A sum of squares for eight Majorana fermions with seven couplings

The γᵢ are Hermitian, with γᵢγⱼ + γⱼγᵢ = 2δᵢⱼ, and act on 16 states, of both fermion parities. A string is a Hermitian product such as iγ₁γ₂, and squares to 1. Enclose the lowest eigenvalue E₀ of
  (a) H = 4iγ₁γ₅ − 2iγ₄γ₆ − 3γ₁γ₂γ₃γ₅ + γ₁γ₂γ₆γ₈ + 4γ₁γ₃γ₄γ₈ − 4γ₁γ₄γ₅γ₇ − 4γ₄γ₅γ₆γ₈
  (b) H = −3iγ₁γ₅ + 2iγ₄γ₆ − 4γ₁γ₂γ₃γ₅ − 3γ₁γ₂γ₆γ₈ + 2γ₁γ₃γ₄γ₈ + 3γ₁γ₄γ₅γ₇ − 2γ₄γ₅γ₆γ₈

Bounds are rounded outwards (lower ones down, upper ones up). Unless stated otherwise, percentages come from the rounded numbers as printed.

(a) Giving each term its own lowest eigenvalue, E₀ ≥ −22. The aim is to write the energy as a constant plus squares A†A, whose means cannot be negative. Take
  A₁ = 8γ₁γ₂γ₃γ₅ − 6γ₄γ₅γ₆γ₈ − 3iγ₂γ₃ + 9γ₁γ₂γ₃γ₄γ₆γ₈
    A₁†A₁ = 190 + 48iγ₁γ₅ − 144γ₄γ₅γ₆γ₈ + 36iγ₂γ₃γ₄γ₅γ₆γ₈ − 108γ₁γ₂γ₃γ₅
  A₂ = 6iγ₄γ₆ − 3γ₁γ₄γ₅γ₇ − 6iγ₁γ₅γ₆γ₇ + iγ₁γ₂γ₄γ₈ + γ₂γ₄γ₅γ₆γ₇γ₈
    A₂†A₂ = 83 − 72γ₁γ₄γ₅γ₇ + 18γ₁γ₂γ₆γ₈ − 36iγ₄γ₆
  A₃ = 9γ₁γ₂γ₃γ₅ − 5iγ₂γ₃ − 2iγ₁γ₄γ₆γ₈ − 8γ₂γ₄γ₅γ₈
    A₃†A₃ = 174 + 90iγ₁γ₅ − 36iγ₂γ₃γ₄γ₅γ₆γ₈ + 144γ₁γ₃γ₄γ₈
Let W = A₁†A₁ + 2A₂†A₂ + A₃†A₃, and compare it with the energy term by term:
operator | coefficient in W | in 36H
iγ₁γ₅ | 48 + 90 = 138 | 144
iγ₄γ₆ | 2·(−36) = −72 | −72
γ₁γ₂γ₃γ₅ | −108 | −108
γ₁γ₂γ₆γ₈ | 2·18 = 36 | 36
γ₁γ₃γ₄γ₈ | 144 | 144
γ₁γ₄γ₅γ₇ | 2·(−72) = −144 | −144
γ₄γ₅γ₆γ₈ | −144 | −144
iγ₂γ₃γ₄γ₅γ₆γ₈ | 36 − 36 = 0 | 0
1 | 190 + 2·83 + 174 = 530 | 0
So 36H = W − 530 + 6iγ₁γ₅. As ⟨W⟩ ≥ 0 and no string's mean exceeds 1 in size, E₀ ≥ (−530 − 6)/36 = −134/9 ≥ −14.8889.

For an upper bound, start from the uniform mixture with γ₁γ₄γ₅γ₇ = γ₄γ₅γ₆γ₈ = 1, γ₁γ₃γ₄γ₈ = −1. With c = cos θ and s = sin θ, U = exp(iθG/2) has U†PU = cP + i·sPG if P anticommutes with G. Apply U in turn for
  G = iγ₁γ₂γ₃γ₄γ₆γ₈, c₁ = 4/5, s₁ = 3/5
  G = γ₃γ₄γ₅γ₈, c₂ = 15/17, s₂ = −8/17
  G = γ₁γ₅γ₆γ₇, c₃ = 24/25, s₃ = 7/25
  G = iγ₂γ₄γ₅γ₆γ₇γ₈, c₄ = 24/25, s₄ = 7/25
Only products of the fixed strings have nonzero means in the starting state, so ⟨iγ₁γ₅⟩ = s₂c₄ − s₁c₂s₃s₄ = −5241/10625, ⟨iγ₄γ₆⟩ = s₃ = 7/25, ⟨γ₁γ₂γ₃γ₅⟩ = s₁ = 3/5, ⟨γ₁γ₂γ₆γ₈⟩ = −c₃s₄ = −168/625, ⟨γ₁γ₃γ₄γ₈⟩ = −c₂c₃ = −72/85, ⟨γ₁γ₄γ₅γ₇⟩ = c₃c₄ = 576/625, ⟨γ₄γ₅γ₆γ₈⟩ = c₁c₂ = 12/17. This gives ⟨H⟩ = 4·(−5241/10625) − 2·(7/25) − 3·(3/5) − 168/625 + 4·(−72/85) − 4·(576/625) − 4·(12/17) ≤ −14.5000.

Hence −14.8889 ≤ E₀ ≤ −14.5000, a gap of 2.7% of the trial energy's depth below the spectrum's mean (at 0). Numerically (uncertified) E₀ ≈ −14.6791, so the lower bound has 54% of the slack. Of the unrounded lower bound's slack in the ground state, in shares rounded to add up, the squares in turn hold 6%, 33%, 27%, and the leftover terms 34%.

(b) Term by term, E₀ ≥ −19. Take
  A₁ = 4 − 4iγ₁γ₅ − γ₄γ₅γ₆γ₈ + 3iγ₃γ₄γ₅γ₈ + 2γ₃γ₅γ₆γ₈
    A₁†A₁ = 46 − 32iγ₁γ₅ − 8γ₄γ₅γ₆γ₈ + 16γ₃γ₅γ₆γ₈ + 24γ₁γ₃γ₄γ₈ + 6iγ₃γ₆ + 12iγ₄γ₆
  A₂ = 2 + 6iγ₄γ₆ + 6iγ₁γ₅γ₆γ₇ − 3iγ₁γ₂γ₄γ₈
    A₂†A₂ = 85 + 24iγ₄γ₆ + 72γ₁γ₄γ₅γ₇ − 36γ₁γ₂γ₆γ₈
  A₃ = 3γ₁γ₂γ₃γ₅ + 8γ₁γ₂γ₆γ₈ − iγ₅γ₈ + 3γ₁γ₂γ₄γ₅ + 9γ₃γ₅γ₆γ₈
    A₃² = 164 − 48γ₃γ₅γ₆γ₈ − 54γ₁γ₂γ₆γ₈ − 48γ₄γ₅γ₆γ₈ − 144γ₁γ₂γ₃γ₅ − 18iγ₃γ₆
Let W = 6A₁†A₁ + 3A₂†A₂ + 2A₃²:
operator | in W | in 72H
iγ₁γ₅ | 6·(−32) = −192 | −216
iγ₄γ₆ | 6·12 + 3·24 = 144 | 144
γ₁γ₂γ₃γ₅ | 2·(−144) = −288 | −288
γ₁γ₂γ₆γ₈ | 3·(−36) + 2·(−54) = −216 | −216
γ₁γ₃γ₄γ₈ | 6·24 = 144 | 144
γ₁γ₄γ₅γ₇ | 3·72 = 216 | 216
γ₄γ₅γ₆γ₈ | 6·(−8) + 2·(−48) = −144 | −144
γ₃γ₅γ₆γ₈ | 6·16 + 2·(−48) = 0 | 0
iγ₃γ₆ | 6·6 + 2·(−18) = 0 | 0
1 | 6·46 + 3·85 + 2·164 = 859 | 0
So 72H = W − 859 − 24iγ₁γ₅. Thus E₀ ≥ (−859 − 24)/72 = −883/72 ≥ −12.2639.

For an upper bound, start from the uniform mixture with iγ₂γ₃ = iγ₄γ₇ = −1, iγ₁γ₅ = 1. Apply U in turn for
  G = γ₂γ₅γ₆γ₈, c₁ = 15/17, s₁ = −8/17
  G = γ₃γ₄γ₅γ₈, c₂ = 4/5, s₂ = −3/5
  G = iγ₁γ₂γ₃γ₄γ₆γ₈, c₃ = 24/25, s₃ = −7/25
Then ⟨iγ₁γ₅⟩ = c₁c₂c₃ = 288/425, ⟨iγ₄γ₆⟩ = −s₁s₂ = −24/85, ⟨γ₁γ₂γ₃γ₅⟩ = c₃ = 24/25, ⟨γ₁γ₂γ₆γ₈⟩ = −s₁c₂ = 32/85, ⟨γ₁γ₃γ₄γ₈⟩ = c₁s₂ = −9/17, ⟨γ₁γ₄γ₅γ₇⟩ = −c₁ = −15/17, ⟨γ₄γ₅γ₆γ₈⟩ = −s₃ = 7/25. This gives ⟨H⟩ = −3·(288/425) + 2·(−24/85) − 4·(24/25) − 3·(32/85) + 2·(−9/17) + 3·(−15/17) − 2·(7/25) = −5029/425 ≤ −11.8329.

Hence −12.2639 ≤ E₀ ≤ −11.8329, a gap of 3.6% of the trial energy's depth below the spectrum's mean (at 0). Numerically E₀ ≈ −11.8815, so the lower bound has 89% of the slack. The squares hold 6%, 12%, 53%, and the leftover terms 29%.